Barta bounds for the even (0,0) level of charges 4 and −1 in a plane at R = 0.4

An electron in ℝ² has H = −½Δ − 4/r_A + 1/r_B in atomic units, with A and B fixed 0.4 apart. With ξ = (r_A+r_B)/0.4 and η = (r_B−r_A)/0.4, the even (0,0) state is f(ξ)g(η), where f has no node and g has no node. We enclose its energy E without any integral.

Bounds are rounded outwards (lower ones down, upper ones up). Gaps come from the printed bounds.

For E = −(25/2)p², 2r_Ar_B(H−E) acts on fg as the sum of
X = −(ξ²−1)∂² − ξ∂ + p²(ξ²−1) − 1.2ξ and Y = −(1−η²)∂² + η∂ + p²(1−η²) − 2η.
X's lowest eigenvalue α and Y's lowest β grow with p and cancel at this level, so α + β ≥ 0 at some p proves E ≥ −(25/2)p². By Barta's inequality they lie within the ranges of Xf/f and Yg/g for positive trial functions.

From below, take p = 1.536, t = (ξ−1)/(ξ+1) in [0,1), and f = (ξ+1)^(−0.109) e^(−1.536ξ)h(t). Then Xf/f has the term (3.072×0.391 − 1.2)ξ ≥ 0.001152, and the rest is 0.3893 − 0.0664t − [t(1−t)²h″ + (0.5 − 8.362t + 1.718t²)h′]/h. Put h = exp(∫v dt) with v = 0.01. That makes the rest
0.3843 + 0.0171t − 0.0170t² − 0.0001t³,
whose turning and end values are 0.3843 at t = 0, 0.3887 at 0.50 and 0.3844 at 1. Adding the ξ term's 0.001152, α ≥ 0.385.
Put g = exp(∫v dη) with v = 1.683 − 0.095η + 0.028η². Then Yg/g = 2.3593 − 2η − 2.3593η² − (1−η²)(2.7375 − 0.2638η + 0.1033η² − 0.0053η³ + 0.0008η⁴) + η(1.683 − 0.095η + 0.028η²)
= −0.3782 − 0.0532η + 0.1799η² − 0.2305η³ + 0.1025η⁴ − 0.0053η⁵ + 0.0008η⁶,
whose turning and end values are 0.1940 at η = −1, −0.3835 at 0.25, −0.3822 at 0.58, −0.3840 at 0.97 and −0.3840 at 1. So β ≥ −0.385, α + β ≥ 0, and E ≥ −(25/2)(1.536)² ≥ −29.492. Here and below, coefficients are shown rounded, but each step and value uses the exact ones.

From above, take p = 1.52, and f = (ξ+1)^(−0.11) e^(−1.52ξ)h(t). Then Xf/f has the term (3.04×0.39 − 1.2)ξ ≤ −0.0144, and the rest is 0.3894 − 0.0671t − [t(1−t)²h″ + (0.5 − 8.3t + 1.72t²)h′]/h. Put h = exp(∫v dt) with v = 0.01. That makes the rest
0.3844 + 0.0158t − 0.017t² − 0.0001t³,
whose turning and end values are 0.3844 at t = 0, 0.3881 at 0.46 and 0.3831 at 1. Adding the ξ term's −0.0144, α ≤ 0.374.
Put g = exp(∫v dη) with v = 1.83 − 0.38η + 0.17η². Then Yg/g = 2.3104 − 2η − 2.3104η² − (1−η²)(2.9689 − 1.0508η + 0.7666η² − 0.1292η³ + 0.0289η⁴) + η(1.83 − 0.38η + 0.17η²)
= −0.6585 + 0.8808η − 0.4881η² − 0.7516η³ + 0.7377η⁴ − 0.1292η⁵ + 0.0289η⁶,
whose turning and end values are −0.3800 at η = −1, −1.0939 at −0.59, −0.3797 at 0.66, −0.3860 at 0.89 and −0.3800 at 1. So β ≤ −0.379, α + β ≤ −0.005, and E ≤ −(25/2)(1.52)² ≤ −28.88.

At p = 1.536, α's floor 0.385 becomes 0.32 without the coefficient 0.01. At p = 1.536, β's floor −0.385 becomes −2.07 without the coefficient 1.683, −0.56 without the coefficient −0.095 and −0.412 without the coefficient 0.028.

Tuning p and the polynomials in the two exponents, of the listed degrees in t and η, gives these bounds on E. It starts from a fit to the finite-difference results below. The slack is how far the floors lie under α and β at the true p.
degrees | lower | upper | gap/(−E) | slack under α, β | time
0, 0 | −137 | none | – | 0.06, 2 | 4 ms
0, 1 | −31.1 | −17.9 | 45% | 0.06, 0.01 | 30 ms
1, 2 | −29.6 | −27.8 | 6.1% | 0.0009, 0.004 | 50 ms
1, 3 | −29.46 | −29.10 | 1.2% | 0.0009, 0.002 | 60 ms
2, 4 | −29.421 | −29.332 | 0.30% | 2×10⁻⁵, 0.0008 | 80 ms
3, 6 | −29.408 | −29.397 | 0.037% | <10⁻⁶, 0.0002 | 90 ms
4, 8 | −29.4048 | −29.4028 | 0.0068% | <10⁻⁶, 5×10⁻⁵ | 0.1 s

Finite differences, uncertified, give E ≈ −29.4038 and α = −β ≈ 0.3840. At degree 3, the best Yg/g touches its floor at 0.26 (weight 0.14) and 0.92 (weight 0.86), the weights being the Lagrange multipliers of the search for the highest floor. As a distribution these have ⟨η⟩ = 0.83 and ⟨η²⟩ = 0.74, against the true 0.83 and 0.75.